Is there a gap in a weighted Motzkin chain?

Each site of an infinite chain has the states |0⟩, |u⟩, |d⟩, and H = Σhᵢ, where hᵢ acts on 2 consecutive sites as P₁ + P₂ + P₃ + P₄, with orthogonal projectors on
P₁: |0u⟩ − 3|u0⟩
P₂: |d0⟩ − 4|0d⟩
P₃: 2|00⟩ − 3|ud⟩
P₄: |du⟩
Bound Δ, the infimum of the positive spectrum over all finite defects and domain walls between zero-energy states.

All bounds are rounded outwards (lower ones down, upper ones up). The percentage width comes from the printed bounds.

The moves conserve the count N(u) − N(d). Up to period 3, the repeating patterns on which no term acts are u and d.

Upper bounds. H maps a finite defect in such patterns only to other shapes and positions of it, and any positive level among these is at least Δ (z is the Bloch phase per step, tried at ±1). A search of hundreds of defects for low levels gave these examples:
- …ddd uuu… cannot move. On it H = 1.
- …ddd 0 ddd… only hops, in steps of 1. On it 17H = 17 − 4z − 4z⁻¹. At z = 1 this is 9/17.
- …uuu 0 uuu… only hops, in steps of 1. On it 10H = 10 − 3z − 3z⁻¹. At z = 1 this is 2/5.
- …ddd 0 uuu… reaches more than 1000 shapes. Keeping 3, 10, 40, 200, 1000 of them, always adding the narrowest neighbour (widths up to 2, 6, 21, 101, 501), and minimizing ⟨H²⟩/⟨H⟩, which ignores zero modes, gives Δ ≤ 0.118, 0.08141, 0.08141, 0.08141, 0.08141.

On 3 sites, h₁+h₂ splits the strings on which it acts into connected classes:
000 0ud u0d ud0: [[1360,−1020,0,−1020], [−1020,1751,−663,0], [0,−663,4069,−520], [−1020,0,−520,1660]]/2210, eigenvalues 0.000662, 0.770, 1.23, 2.00
00u 0u0 u00 uud udu: [[53,−39,0,0,−60], [−39,130,−39,0,0], [0,−39,157,−60,0], [0,0,−60,90,0], [−60,0,0,0,220]]/130, characteristic polynomial (x − 1)(16900x⁴ − 67600x³ + 82979x² − 30758x + 2916), eigenvalues 0.145, 0.401, 1, 1.60, …
00d 0d0 udd d00 dud: [[276,−52,−102,0,0], [−52,221,0,−52,0], [−102,0,153,0,0], [0,−52,0,81,−102], [0,0,0,−102,374]]/221, eigenvalues 0.156, 0.415, 1, 1.59, …
0uu u0u uu0: [[1,−3,0], [−3,10,−3], [0,−3,9]]/10, eigenvalues 0, 7/10, 13/10
0du d0u du0: [[330,−40,0], [−40,27,−51], [0,−51,323]]/170, characteristic polynomial (x − 2)(85x² − 170x + 13), eigenvalues (85 − 6√170)/85, (85 + 6√170)/85, 2
0dd d0d dd0: [[16,−4,0], [−4,17,−4], [0,−4,1]]/17, eigenvalues 0, 13/17, 21/17
duu (and 1 more with this spectrum): 1

Lower bounds. Let εₘ be the least nonzero level of m consecutive terms with open ends. Terms more than 1 apart commute, so their products are ≥ 0, and ‖h‖ ≤ 1. Squaring the block and adding its translates, as Knabe did, then gives Δ ≥ (mεₘ − 1)/(m − 1), which no length below makes positive. More flexibly, a semidefinite program makes Σᵢⱼhᵢhⱼ/(m − |i − j|) − γΣhᵢ/m + Y⊗1 − 1⊗Y ≥ 0 on the block, where Y acts on the excited states of m − 1 terms, within each class of strings that they connect. Over all translates Y cancels and only distant products are missing, so H² ≥ γH and Δ ≥ γ.
m | largest matrix | εₘ ≥ | in the class of | unknowns in Y | γ | seconds
2 | 5 | 0.000661 | 000 | 4 | fails (≈ −0.84) | 0.03
3 | 12 | 0.0440 | 0000 | 54 | fails (≈ −0.073) | 0.05
4 | 30 | 0.0769 | 00000 | 371 | 0.0774 | 0.3
5 | 76 | 0.0800 | 0ddddu | 2625 | 0.08106 | 5
6 | 196 | 0.0800 | 0dddddu | – | not run | 0.2

What mattered at m = 4. Each version of that inequality is limited by a worst block state (uncertified), whose products at distance 0, 1, … add up to about the best γ, in units of its energy. With Y = 0 it has ≈0, <1, 50, 50% of its energy on successive terms, whereas Y forces equal shares.
version | % of its energy in the leading parts of h | products by distance | γ
Y = 0 | P₄: 51, P₁: 31, P₂: 18 | 1.000, −1.231, 0.007, 0.0001 | none
no products beyond distance 1 | P₄: 49, P₃: 46, P₁: 3, P₂: 2 | 1.000, −1.298 | none
full | P₄: 50, P₁: 33, P₂: 17 | 1.0000, −0.9409, 0.0181, 0.0002 | 0.0774

So 0.08106 ≤ Δ ≤ 0.08141, a width of 0.43% of the upper bound.